Two qubits with YY coupling, and one mode with anisotropic coupling

With Pauli matrices X, Y, Z and an untruncated oscillator a, in units of a's quantum,
H = Z₁ + Z₂ + 0.5Y₁Y₂ + a†a + [(0.6(X₁ − X₂) + 0.3i(Y₁ − Y₂))a† + h.c.].
Bound the ground energy E from below, by sums of squares and by constraints on the ground state's moments.

Bounds are rounded outwards (lower ones down, upper ones up). Gaps and percentages come from the printed numbers, unless stated otherwise.

H is real and commutes with Z₁Z₂(−1)^(a†a) and the relabelling (2 → 1, 1 → 2, a → −a). A Ritz state with up to 10 quanta gives E ≤ −2.67408318, which is S ≈ 0.613 below the uncoupled level at −2.06155. Dropping the square A†A with A = 0.6(X₁ − X₂) + 0.3i(Y₁ − Y₂) + a leaves −0.9 + 1.36(Z₁ + Z₂) + 0.72X₁X₂ + 0.68Y₁Y₂, so E ≥ −3.6203, a gap of 1.5 S.

Any other squares A†A may be dropped too, if what remains acts on the qubits alone. Letting A combine a, a† and qubit operators of the same symmetry gives −2.7484, closing 92% of that gap. Further terms in A, the best pair first, with the runners-up in brackets:
X₁X₂a and X₁X₂a†: −2.6979, 97% closed (in their place, the pair with Z₁Z₂a would reach about −2.7056 and that with Y₁Y₂a −2.7195).

Pruned and rounded, such a certificate is H = R + Σ Qᵢⱼvᵢ†vⱼ, with Q positive semidefinite and given by its lower triangle:
v = (X₁ − X₂, i(Y₁ − Y₂), i(Y₁Z₂ − Z₁Y₂), a, a†, X₁X₂a, X₁X₂a†),
Q = [0.397; −0.318, 0.323; −0.129, 0.122, 0.048; 0.173, −0.053, −0.033, 0.264; 0.328, −0.353, −0.131, 0.047, 0.399; −0.227, 0.109, 0.054, −0.119, −0.069, 0.289; 0.128, −0.109, −0.044, 0.069, 0.119, −0.047, 0.048].
Expanding reproduces H's terms with oscillators, here up to adjoints and relabelling:
X₁a: 0.173 + 0.328 + 0.227 − 0.128 = 0.6
iY₁a: 0.053 − 0.353 = −0.3
a†a: 0.264 + 0.399 + 0.289 + 0.048 = 1
X₁Z₂a: 0.109 − 0.109 = 0
iY₁Z₂a: 0.033 − 0.131 + 0.054 + 0.044 = 0
a²: 0.047 − 0.047 = 0
X₁X₂a²: 0.069 − 0.069 = 0
X₁X₂a†a: −2·0.119 + 2·0.119 = 0
What remains is R = −1.983 + 0.12(Z₁ + Z₂) + 0.652X₁X₂ + 0.63Y₁Y₂ − 0.516Z₁Z₂, whose lowest eigenvalue gives E ≥ −2.749. This short version closes 92% of the first gap.

Allowing every A that is linear in the oscillator is the same as minimizing ⟨H⟩ over moments of degree 2 with all ⟨A†A⟩ ≥ 0, and gives −2.67508. An eigenstate also has ⟨[H, O]⟩ = 0, which that optimum violates. Of the most violated cases, these four gain most, with shares from unrounded bounds:
[H, X₁a] = −0.6 + 0.3Z₁ + 0.6X₁X₂ + 0.3iX₁Y₂ − X₁a + 2iY₁a − iZ₁Y₂a − 0.6(Z₁a² − Z₁a†a) has the mean 0.0080. Imposed alone, it closes 3.8% of what is left.
[H, iY₁Z₂a] = 0.3Z₂ + 0.3iY₁X₂ − 0.6(Y₁Y₂ + Z₁Z₂) − X₂a + 2X₁Z₂a − iY₁Z₂a − 0.6i(Y₁X₂a² − Y₁X₂a†a) − 1.2(Y₁Y₂a² + Y₁Y₂a†a + Z₁Z₂a² + Z₁Z₂a†a) has the mean 0.0080. Imposed alone, it closes under 1% of what is left.
[H, X₁Z₂a] = −0.6Z₂ + 0.3(X₁X₂ + Z₁Z₂) + 0.6iX₁Y₂ − X₁Z₂a + 2iY₁Z₂a − 0.6(X₁X₂a² − X₁X₂a†a + Z₁Z₂a² − Z₁Z₂a†a) + 1.2i(X₁Y₂a² + X₁Y₂a†a) has the mean 0.0040. Imposed alone, it closes under 1% of what is left.
[H, iY₁a] = 0.3 − 0.6Z₁ + 0.6iY₁X₂ − 0.3Y₁Y₂ + 2X₁a − iY₁a − 1.2(Z₁a² + Z₁a†a) has the mean 0.0040. Imposed alone, it closes under 1% of what is left.
A ground state has ⟨O†[H, O]⟩ ≥ 0 as well, since O cannot lower its energy. One case limits the fourth moment:
O = a²: ⟨1.2(X₁a†²a − X₂a†²a) + 0.6i(Y₁a†²a − Y₂a†²a) + 2a†²a²⟩ ≤ 0.

In the table O runs over the products whose commutator fits the degree, and ⟨Oᵢ†[H, Oⱼ]⟩ is a positive matrix.
constraints | moments | lower bound | gap/S | time
degree 2: squares | 19 | −2.67508 | 0.0016 | 9 ms
and [H, O] | 19 | −2.67452 | 7.1e-4 | 9 ms
and O†[H, O] | 19 | −2.67452 | 7.1e-4 | 20 ms
degree 4: squares alone | 44 | −2.67508 | 0.0016 | 20 ms
and O†[H, O] for O = a² | 44 | −2.67426 | 2.9e-4 | 20 ms
and [H, O] | 44 | −2.674153 | 1.1e-4 | 20 ms
and O†[H, O] | 44 | −2.67408343* | 4.1e-7 | 60 ms
*Proved, but the solver was too inaccurate to tell whether these constraints give more.
Squares of degree 4 alone gain nothing, as their quartic terms cannot cancel. The solver's residuals are bounded with the ground state's ‖aᵏψ‖ ≤ 1.8ᵏ, which follows from taking those powers for O. Maximizing ⟨H⟩ under the last row's constraints gives E ≤ −2.6740830 with no trial state.

With ⟨H⟩ held below the Ritz bound, the sixth row encloses these moments of the equal mixture of ground states:
moment | first row's optimum (uncertified) | proved
⟨Z₁⟩ | −0.760 | [−0.7612, −0.7609]
⟨Y₁Y₂⟩ | −0.255 | [−0.2552, −0.2549]
⟨X₁a⟩ | −0.427 | [−0.4234, −0.4227]
⟨iY₁a⟩ | 0.271 | [0.2711, 0.2714]
⟨a²⟩ | 0.350 | [0.3444, 0.3454]
⟨a†a⟩ | 0.322 | [0.3159, 0.3169]